Bound states of a waveguide junction with four leads

· · · · · ↑ ·
· · ← A B C →
· · · D E F ·
· · · G H I J
· · K L · · ·
M N O P Q · ·
· R S · T → ·

The lettered columns are 3, 2, 2, 1, 2, 1 and 1 wide, and the rows, from the top, 2, 2, 2, 3, 3 and 3 high. Each arrow continues its row or column to infinity. With hard walls, bound the eigenvalues λₙ of −∇² below the continuum.

Bounds are rounded outwards (lower ones down, upper ones up). Gaps and binding energies come from the printed numbers.

The leads are 1, 2 and 3 wide, so the continuum's edge is π²/9 = 1.096623. Hersch's method gives each shared border its own number p, and adds p∫ψ² over that border to the energy on one side and −p∫ψ² on the other, which changes nothing in total. Each piece then separates into intervals with these Robin coefficients at their ends (∞ at walls), and λ₁ is at least the lowest piece's level. The table gives each interval's two coefficients and its ground state, with rounded constants and coordinates measured within the piece, and adds up the exact levels, each rounded down.

piece | x ends: ground state | y ends: ground state | level ≥
A | (1.38, −0.44): sin(0.502x + 0.35) | (−0.28, ∞): sin(0.550(2−y)) | 0.252 + 0.302 = 0.554
B | (0.44, 0.41): cos(0.609x − 0.63) | (−0.37, ∞): sin(0.430(2−y)) | 0.370 + 0.185 = 0.555
C | (−0.41, 1.38): sin(0.551(1−x) + 0.38) | (−0.21, 3.05): sin(0.507(2−y) + 0.16) | 0.303 + 0.256 = 0.559
D | (∞, −0.93): sin(0.455x) | (0.53, 0.28): cos(0.589y − 0.73) | 0.207 + 0.346 = 0.553
E | (0.93, 0.83): cos(0.820x − 0.85) | (−0.35, 0.37): sinh(0.343(2−y) + 1.6) | 0.672 − 0.118 = 0.554
F | (−0.83, ∞): sin(0.702(1−x)) | (−0.04, 0.21): cos(0.262y + 0.15) | 0.492 + 0.068 = 0.560
G | (∞, 0.61): sin(1.88x) | (−1.72, −0.53): cosh(1.73(2−y) − 0.32) | 3.549 − 2.981 = 0.568
H | (−0.61, 0.66): sinh(0.605(2−x) + 1.6) | (∞, 0.35): sin(0.960y) | −0.367 + 0.921 = 0.554
I | (−0.66, 1.56): sinh(0.316(1−x) + 0.21) | (∞, 0.04): sin(0.810y) | −0.100 + 0.656 = 0.556
J | (−1.56, ∞): sinh(1.37(1−x)) | (∞, ∞): sin(πy/2) | −1.881 + 2.467 = 0.586
K | (∞, 0.47): sin(1.00x) | (−0.69, ∞): sinh(0.665(3−y)) | 1.008 − 0.443 = 0.565
L | (−0.47, ∞): sin(1.20(1−x)) | (−0.94, 1.72): sinh(0.938(3−y) + 0.61) | 1.431 − 0.880 = 0.551
M | (∞, −0.75): sinh(0.732x) | (∞, ∞): sin(πy/3) | −0.536 + 1.096 = 0.560
N | (0.75, −0.21): sin(0.287x + 0.37) | (0.37, ∞): sin(0.688(3−y)) | 0.082 + 0.473 = 0.555
O | (0.21, 0.42): cos(0.526x − 0.38) | (0.41, 0.69): cos(0.527y − 0.66) | 0.277 + 0.277 = 0.554
P | (−0.42, 0.54): sinh(0.320(1−x) + 0.68) | (∞, 0.94): sin(0.810y) | −0.103 + 0.656 = 0.553
Q | (−0.54, ∞): sinh(0.247(2−x)) | (0.8, ∞): sin(0.788(3−y)) | −0.061 + 0.620 = 0.559
R | (∞, −0.02): sin(0.772x) | (∞, −0.37): sinh(0.194y) | 0.596 − 0.038 = 0.558
S | (0.02, ∞): sin(0.798(2−x)) | (∞, −0.41): sinh(0.283y) | 0.636 − 0.081 = 0.555
T | (∞, 0.74): sin(1.08x) | (∞, −0.8): sinh(0.786y) | 1.176 − 0.618 = 0.558

The leads at A and C, with p = −1.38, have π²/4 − 1.38² ≥ 0.563, the lead at T, with p = −0.74, has π²/9 − 0.74² ≥ 0.549 and the lead at C, with p = −3.05, has π² − 3.05² ≥ 0.567. So λ₁ ≥ 0.549.

Cutting off a lead 1.5 widths down with a Robin wall of coefficient κ leaves a tail that costs at least its threshold minus κ². So λₙ is at least the smaller of that and the cut region's n-th level, which finite elements bound by Lehmann–Goerisch. The same functions, with tails that decay at the rate κ, give upper bounds. Binding is the edge minus the upper bound.

n | widest lead's κ | lower | upper | binding/edge | gap/binding
1 | 0.676 | 0.639423 | 0.639441 | 41.7% | 0.0039%
2 | 0.5158 | 0.830418 | 0.830427 | 24.3% | 0.0034%

Neumann cuts at the arrows' tails (Robin ones in narrower leads) leave level 3 at or above 1.102, so exactly two levels lie below the edge. The maps give the trial probabilities in percent (uncertified), with the sign of ψ, or ± where both signs matter.

n = 1, with under 1% in the leads:
 ·  ·  · <1 <1 <1  ·
 ·  ·  · <1 <1 <1  ·
 ·  ·  · <1 <1 <1 <1
 ·  ·  3  1  ·  ·  ·
 2 25 40  7  2  ·  ·
 · 10 10  · <1  ·  ·

n = 2, with 1% in the leads:
  ·   ·   ·  +3 +18  +3   ·
  ·   ·   ·  +5 +46  +6   ·
  ·   ·   ·  +1 +14  +3  <1
  ·   ·  <1  <1   ·   ·   ·
 <1  <1  <1  <1  <1   ·   ·
  ·  <1  <1   ·  <1   ·   ·